Slicing a valley into transverse oscillators

(a) A particle in two dimensions has H = −∇² + V with V = x⁴ − x²/2 + 16x²y² (ħ²/2m = 1). E₀ is its lowest energy. Bound E₀ from below by solving for y at fixed x, and from above by a trial state.
(b) As in (a), with V = x⁴ − x² + 16x²y².
(c) As in (a), with V = x⁴ − 3x² + 16x²y².

Bounds are rounded outwards (lower ones down, upper ones up). Gaps and percentages come from the rounded numbers as printed.

(a) At fixed x the y oscillator has energy at least 4|x|. So E₀ is at least the lowest level of a particle on the line, for which now V = x⁴ − x²/2 + 4x on x > 0, reflected evenly. Its ground state is even, so work on x > 0. For real W(x), integrating ‖ψ′ + Wψ‖² by parts gives H = A†A + U, with A = d/dx + W and U = V + W′ − W² (W(0) = 0 leaves no boundary term). As A†A ≥ 0, E₀ ≥ inf U, and a number lies under U if the difference can be written with no negative term.

With W = ax, U = x⁴ − (a² + 1/2)x² + 4x + a, and inf U is largest near a = 2.06. For W = 2x,
  W′ = 2 and W² = 4x²
  U = x⁴ − 9x²/2 + 4x + 2
  U − 2 = x⁴ − 9x²/2 + 4x = x²(x − 1)² + 2x(x − 11/8)² + 7x/32 ≥ 0
so E₀ ≥ 2.

With W = bx² + ax, U = (1 − b²)x⁴ − 2abx³ − (a² + 1/2)x² + (2b + 4)x + a, and inf U is largest near a = 2.41 and b = −0.796. For W = 12x/5 − 4x²/5,
  W′ = 12/5 − 8x/5 and W² = 16x⁴/25 − 96x³/25 + 144x²/25
  U = 9x⁴/25 + 96x³/25 − 313x²/50 + 12x/5 + 12/5
  U − 12/5 = 9x⁴/25 + 96x³/25 − 313x²/50 + 12x/5 = x(x − 2/3)²(9x/25 + 639/400) + (1089/400)x(x − 26/33)² ≥ 0
so E₀ ≥ 12/5 = 2.4.

Upper bound, in the plane. Under ψ², let x and y be independent Gaussians with variances α and β, and means 0. The Gaussian has ⟨H⟩ = 1/(4α) + 1/(4β) + 3α² − α/2 + 16αβ, and α = 1/4 and β = 1/4 give E₀ ≤ 1 + 1 + 1/16 + 1 = 49/16 < 3.07.

So 2.40 ≤ E₀ ≤ 3.07, a gap of 23% of the zero-point energy (2.94). Numerically (uncertified) E₀ ≈ 2.881. On the same scale the lower bounds 2.00 and 2.40 miss it by 30% and 16%, and the upper by 6.4%. The problem on the line has its level near 2.656, so slicing causes 47% of the best lower bound's miss.

(b) At fixed x the y oscillator has energy at least 4|x|. So E₀ is at least the lowest level of a particle on the line, for which now V = x⁴ − x² + 4x on x > 0, reflected evenly.

With W = ax, U = x⁴ − (a² + 1)x² + 4x + a, and inf U is largest near a = 1.94. For W = 11x/6,
  W′ = 11/6 and W² = 121x²/36
  U = x⁴ − 157x²/36 + 4x + 11/6
  U − 9/5 = x⁴ − 157x²/36 + 4x + 1/30 = x(x − 5/4)²(x + 5/2) + 47x²/144 + 3x/32 + 1/30 ≥ 0
so E₀ ≥ 9/5 = 1.8.

With W = bx² + ax, U = (1 − b²)x⁴ − 2abx³ − (a² + 1)x² + (2b + 4)x + a, and inf U is largest near a = 2.26 and b = −0.768. For W = 9x/4 − 3x²/4,
  W′ = 9/4 − 3x/2 and W² = 9x⁴/16 − 27x³/8 + 81x²/16
  U = 7x⁴/16 + 27x³/8 − 97x²/16 + 5x/2 + 9/4
  U − 11/5 = 7x⁴/16 + 27x³/8 − 97x²/16 + 5x/2 + 1/20 = (x − 4/5)²(7x²/16 + 163x/40 + 5/64) + 159x²/1600 + 17x/1000 ≥ 0
so E₀ ≥ 11/5 = 2.2.

Upper bound, in the plane. The Gaussian has ⟨H⟩ = 1/(4α) + 1/(4β) + 3α² − α + 16αβ, and α = 1/4 and β = 1/4 give E₀ ≤ 1 + 1 − 1/16 + 1 = 47/16 < 2.94.

So 2.20 ≤ E₀ ≤ 2.94, a gap of 25% of the zero-point energy (3.01). Numerically (uncertified) E₀ ≈ 2.755. On the same scale the lower bounds 1.80 and 2.20 miss it by 32% and 18%, and the upper by 6.1%. The problem on the line has its level near 2.529, so slicing causes 41% of the best lower bound's miss.

(c) At fixed x the y oscillator has energy at least 4|x|. So E₀ is at least the lowest level of a particle on the line, for which now V = x⁴ − 3x² + 4x on x > 0, reflected evenly.

With W = ax, U = x⁴ − (a² + 3)x² + 4x + a, and inf U is largest near a = 1.33. For W = 5x/4,
  W′ = 5/4 and W² = 25x²/16
  U = x⁴ − 73x²/16 + 4x + 5/4
  U − 5/4 = x⁴ − 73x²/16 + 4x = x²(x − 1)² + 2x(x − 89/64)² + 271x/2048 ≥ 0
so E₀ ≥ 5/4 = 1.25.

Upper bound, in the plane. The Gaussian has ⟨H⟩ = 1/(4α) + 1/(4β) + 3α² − 3α + 16αβ, and α = 1/4 and β = 1/4 give E₀ ≤ 1 + 1 − 9/16 + 1 = 39/16 < 2.44.

So 1.25 ≤ E₀ ≤ 2.44, a gap of 27% of the zero-point energy (4.38). Numerically (uncertified) E₀ ≈ 2.130. On the same scale the lower bound misses it by 20%, and the upper by 7.1%. The problem on the line has its level near 1.910, so slicing causes 25% of the best lower bound's miss.